Second-order bounds on the dipole moment μ_z of H₂BCH₂⁺

H₂BCH₂⁺ has the twofold axis z pointing from B to C, and its two ends twisted by τ from the planar (yz) form. It has B–H = 1.22 Å, B–C = 1.48 Å, C–H′ = 1.11 Å, ∠HBC = 120°, ∠H′CB = 123° and τ = 90°. Ĥ is the Coulomb Hamiltonian of 8 electrons (6 more are frozen) in 9 orbitals: 4a₁² 1b₁² 5a₁² 1b₂² of Hartree–Fock (RHF) in cc-pVDZ, and the lowest 5 of the 7 virtual combinations closest to the STO-3G space. Its rounded integrals define a finite-basis problem, not the continuum one. Energies are in Eh, with totals counted from E(RHF) = −64.515 Eh. The Fock levels are 4a₁ −0.961 (40% on C), 1b₁ −0.902 (57% on C), 5a₁ −0.790 (42% on B), 1b₂ −0.747 (50% on B), 2b₂ −0.177 (89% on C), 2b₁ −0.060 (90% on B), 6a₁ 0.283 (53% on H′), 3b₁ 0.352 (50% on H′) and 7a₁ 0.381 (48% on B). Percentages are uncertified weights of orbitals on sets of like atoms and, below, of vectors in excitations i → a of the RHF determinant (only the largest are listed).

ψ is the lowest of 1408 ¹A₁ states (in C₂v), and A is the dipole moment μ_z, Σqz over all charges q, about the centre of nuclear charge (in D). Operators are projected on these states. Enclose ⟨A⟩ in ψ with a width quadratic in the error of the trial states φ: Ritz vectors in the Hartree–Fock determinant's Krylov spaces. A sharp floor under the second level may be used. Bounds are rounded outwards. Widths are taken from the printed bounds; other table entries, intermediate steps and diagnostics use unrounded values.

As exceptions, shares of the width and ratios quoted in the text come from the printed numbers. The bound s on the sine of φ's angle to ψ is rounded up.

The one-electron matrix of A has the rounded eigenvalues −6.52, −5.9, −3.07, −2.99, −2.52, 3.9, 5.15, 5.42, 6.9, and the frozen electrons add −5.07. Filling the unrounded ones from either end with 4 pairs gives A₋ = −42.1 ≤ A ≤ A₊ = 37.7. The second ¹A₁ level (85% 1b₂ → 2b₂), rounded down, is β = 0.243. A verified Cholesky factorization of Ĥ − β plus a rank-one term proves that only ψ lies below it (this step needs the whole matrix, and is not timed below). Let E and a be the means in φ, r = (Ĥ − E)φ, σ = ‖r‖ and f = (A − a)φ. By Temple and Eckart, the sine of φ's angle to ψ is at most s = σ/√(σ² + (β − E)²).

For x ⊥ φ, subtracting [Ĥ, |x⟩⟨φ| − |φ⟩⟨x|] from A leaves ⟨A⟩ unchanged since ψ is an eigenstate (the hypervirial theorem). In φ, the mean becomes a′ = a − 2⟨r, x⟩ and the spread ρ = ‖f − Kx‖, where K is Ĥ − E projected off φ. Splitting ψ along and across φ then puts ⟨A⟩ between a′ ∓ 2sρ + s²(A∓ − a′ ∓ 2σ‖x‖), and solving Kx ≈ f removes the term linear in s.

Krylov 6 has E = −0.0395 and σ = 0.01618, so s = 0.01618/√(0.01618² + 0.2825²) ≈ 0.0572. It has a = 1.472, ‖f‖ = 5.049 and ⟨r, f⟩ = 0.0138. On f, K has mean 0.51973 and root mean square 0.58145, so the best multiple is x = (0.51973/0.58145²) f = 1.54 f, with ρ = 5.049×√(1 − (0.51973/0.58145)²) ≈ 2.26. With x minimizing ρ among m vectors f, Kf, …:
m | ms | ρ | ‖x‖ | a′ | 2sρ | lower | upper
0 | – | 5.05 | 0 | 1.472 | 0.577 | 0.7 | 2.2
1 | 16 | 2.26 | 7.76 | 1.429 | 0.259 | 1.02 | 1.81
2 | 37 | 1.94 | 8.66 | 1.415 | 0.221 | 1.05 | 1.76
4 | 61 | 0.810 | 11.9 | 1.371 | 0.0927 | 1.13 | 1.59
8 | 89 | 0.147 | 13.1 | 1.351 | 0.0168 | 1.19 | 1.49
16 | 130 | 0.00140 | 13.2 | 1.349 | 0.000160 | 1.20 | 1.47

At m = 8 the bounds are 1.351 − 0.0168 − 0.00327×(43.45 + 0.42) and 1.351 + 0.0168 + 0.00327×(36.35 + 0.42). The two terms in ρ are then 11% of the width, against 77% at m = 0. The last x is 79% 1b₂ → 2b₂ and 6.1% 1b₁ → 2b₁, and its largest contribution to a′ − a is −0.15 (1b₂ → 2b₂).

Diagonalization gives 1.3467, from which these errors are counted. Each row uses the first m within 15% of its best width, and the last column divides its width by 0.495, the distance from RHF's 1.842 to the uncertified true 1.347 (A₋ or A₊ marks a bound no better than that):
φ | dimension | σ | s | error of a | of the last a′ | width at m = 0 | m used | lower | upper | relative width
RHF | 1 | 0.244 | 0.709 | 0.50 | 0.0050 | 56 | 1 | −26 | 26 | 110
Krylov 2 | 2 | 0.0671 | 0.235 | 0.45 | 0.010 | 9.1 | 4 | −1.5 | 3.9 | 11
Krylov 4 | 4 | 0.0250 | 0.0883 | 0.27 | 0.0057 | 2.5 | 8 | 0.98 | 1.68 | 1.4
Krylov 6 | 6 | 0.0162 | 0.0572 | 0.13 | 0.0022 | 1.5 | 8 | 1.19 | 1.49 | 0.61
Krylov 8 | 8 | 0.00818 | 0.0290 | 0.041 | 0.00032 | 0.67 | 16 | 1.310 | 1.378 | 0.14
Krylov 12 | 12 | 0.00127 | 0.00450 | 0.0046 | 3.2×10⁻⁶ | 0.095 | 16 | 1.3457 | 1.3475 | 0.0036

From Krylov 2 to Krylov 12, s falls 52-fold, the plain width 96-fold and the corrected one 3000-fold. The RHF value, 1.84214, is first excluded by Krylov 4, and Krylov 12 proves that correlation in this space lowers ⟨A⟩ by 0.4946 to 0.4965 D. ⟨A⟩ is positive, as Krylov 4 is the first to prove. Of the uncertified shift, −0.495, changes of occupation (chiefly 1b₁ −0.020, 5a₁ −0.013, 1b₂ −0.017, 2b₂ +0.019 and 3b₁ +0.014) supply −0.088. The other −0.407 is off-diagonal, A_pq times the density matrix, with its largest term from 1b₂–2b₂ (2×2.50×(−0.0705) ≈ −0.35).

Changing B–C from 1.48 Å, with new orbitals, Krylov 12 gives:
B–C | RHF | range | s | m | ρ | a′ | lower | upper
1.30 Å | 1.42 | [−38.5, 37.1] | 0.0031 | 16 | 0.00047 | 0.77232 | 0.77196 | 0.77266
1.70 Å | 2.1 | [−48.6, 32] | 0.011 | 16 | 0.0039 | 1.7028 | 1.6966 | 1.7066
2.00 Å | 1.8 | [−56.4, 35.4] | 0.012 | 16 | 0.0066 | 1.749 | 1.741 | 1.755
2.40 Å | 0.61 | [−66, 42] | 0.011 | 16 | 0.0090 | 0.978 | 0.970 | 0.984

So ⟨A⟩ is higher at 2.00 Å than at any other value shown.